Three different atoms in a one-dimensional trap

Atoms A, B and C of masses 3, 2 and 4 move on a continuous line, each in a harmonic trap with ħ = ω = 1. Pairs repel by gδ(x − x′), with g(AB) = 5, g(AC) = 1 and g(BC) = 3. E is the third level of even parity of the internal motion, without the centre of mass's ½.

Bounds are rounded outwards (lower ones down, upper ones up). Gaps come from the printed numbers.

In mass-scaled coordinates this is a plane oscillator, where a pair of reduced mass μ makes a δ line of strength γ = g√μ: 5√(6/5) = 5.4772 for AB, 1√(12/7) = 1.3093 for AC and 3√(4/3) = 3.4641 for BC. Each ordering fills a wedge of angle φ, with cos²φ = (6/5) × (12/7)/3² = 8/35 (61.439°) for BAC, cos²φ = (6/5) × (4/3)/2² = 2/5 (50.768°) for ABC and cos²φ = (12/7) × (4/3)/4² = 1/7 (67.792°) for ACB. Free levels are 1, 3, 3, 3, 5, 5, 5, 5, …, and hard cores on all three pairs give 1 + 180°/50.768° in ABC, so 3 ≤ E ≤ 4.546.

In the free states with (2, 0), (1, 1) and (0, 2) quanta along and across AB, √π V = 5.4772 × [[1, 0, 0], [0, 0, 0], [0, 0, 1/2]] + 1.3093 × [[0.3498, −0.0933, 0.2645], [−0.0933, 0.5290, 0.3902], [0.2645, 0.3902, 0.6212]] + 3.4641 × [[17/50, −0.0693, 9/25], [−0.0693, 18/25, −0.2771], [9/25, −0.2771, 11/25]] ≈ [[7.113, −0.362, 1.593], [−0.362, 3.187, −0.449], [1.593, −0.449, 5.076]], with eigenvalues 3.086, 4.246 and 8.044, so first order estimates 3 + 4.246/√π = 5.396, beyond even the hard-core value.

Weinstein weakens each line by letting it act on only n Hermite modes. With G their free resolvent, each negative eigenvalue of 1/γ + G(ε) is a level lifted above ε. Take ε = 3.29 and the mode exp(−x²/2), which leaves 2.79 for the motion across. On one line G = Γ(−1.145)/2Γ(−0.645) = −0.8577. Between lines √π G = Σⱼ C(2j, j) 4⁻ʲ cos²ʲφ/(2j + 1 − ε):
AB and AC: −1/2.29 − (4/35)/0.29 + (24/1225)/1.71 + (32/8575)/3.71 + 0.000746/5.71 + …, so the whole series gives G = −0.4616
AB and BC: −1/2.29 − (1/5)/0.29 + (3/50)/1.71 + (1/50)/3.71 + (7/1000)/5.71 + …, so G = −0.6117
AC and BC: −1/2.29 − (1/14)/0.29 + (3/392)/1.71 + (5/5488)/3.71 + 0.000114/5.71 + …, so G = −0.3827.
On AB, AC and BC, 1/γ + G = [[0.1826 − 0.8577, −0.4616, −0.6117], [−0.4616, 0.7638 − 0.8577, −0.3827], [−0.6117, −0.3827, 0.2887 − 0.8577]], with eigenvalues −1.49, −0.012 and 0.167. Of four free levels under 3.29, two can stay, so E ≥ 3.29. At 3.34, [[−0.522, −0.423, −0.549], [−0.423, 0.059, −0.357], [−0.549, −0.357, −0.416]] lifts one of four, too few.

Rayleigh–Ritz with polynomials in each wedge's polar coordinates gives upper bounds. Gaps are relative to the shift from 3, about 1.06.
n | trial functions | lower | upper | gap | time
1 | hard cores | 3.29 | 4.55 | 119% | 0.10 s
2 | 19 | 4.05 | 4.16 | 10% | 0.11 s
4 | 61 | 4.05825 | 4.05848 | 0.022% | 0.15 s
8 | 127 | 4.058410 | 4.058462 | 0.0049% | 0.21 s
16 | 271 | 4.058445 | 4.058462 | 0.0016% | 0.39 s
32 | 433 | 4.0584564 | 4.0584616 | 0.00049% | 0.86 s
So 4.0584564 ≤ E ≤ 4.0584616. Eight modes give 3.799 without AB (whose trial ⟨V⟩ is 0.162), 3.981 without AC (whose trial ⟨V⟩ is 0.041) and 3.801 without BC (whose trial ⟨V⟩ is 0.202).

The same methods enclose the other low levels of this symmetry.
level | free | bounds (lower at n = 8) | all cores hard
lowest | 1 | [2.7696, 2.7709] | 1 + 180°/67.792° ≈ 3.655 in ACB
second | 3 | [3.632417, 3.632422] | 1 + 180°/61.439° ≈ 3.930 in BAC
fourth | 3 | [4.6526, 4.6568] | 3 + 180°/67.792° ≈ 5.655 in ACB
fifth | 5 | [5.447427, 5.447447] | 3 + 180°/61.439° ≈ 5.930 in BAC
sixth | 5 | [5.607306, 5.607327] | 1 + 360°/67.792° ≈ 6.310 in ACB

Scaling all couplings:
g(AB), g(AC), g(BC) | lower at n = 16 | upper
0.5, 0.1, 0.3 | 3.2085411 | 3.2085442
2.5, 0.5, 1.5 | 3.743727 | 3.743761
10, 2, 6 | 4.2843055 | 4.2843087
50, 10, 30 | 4.4904384 | 4.4904389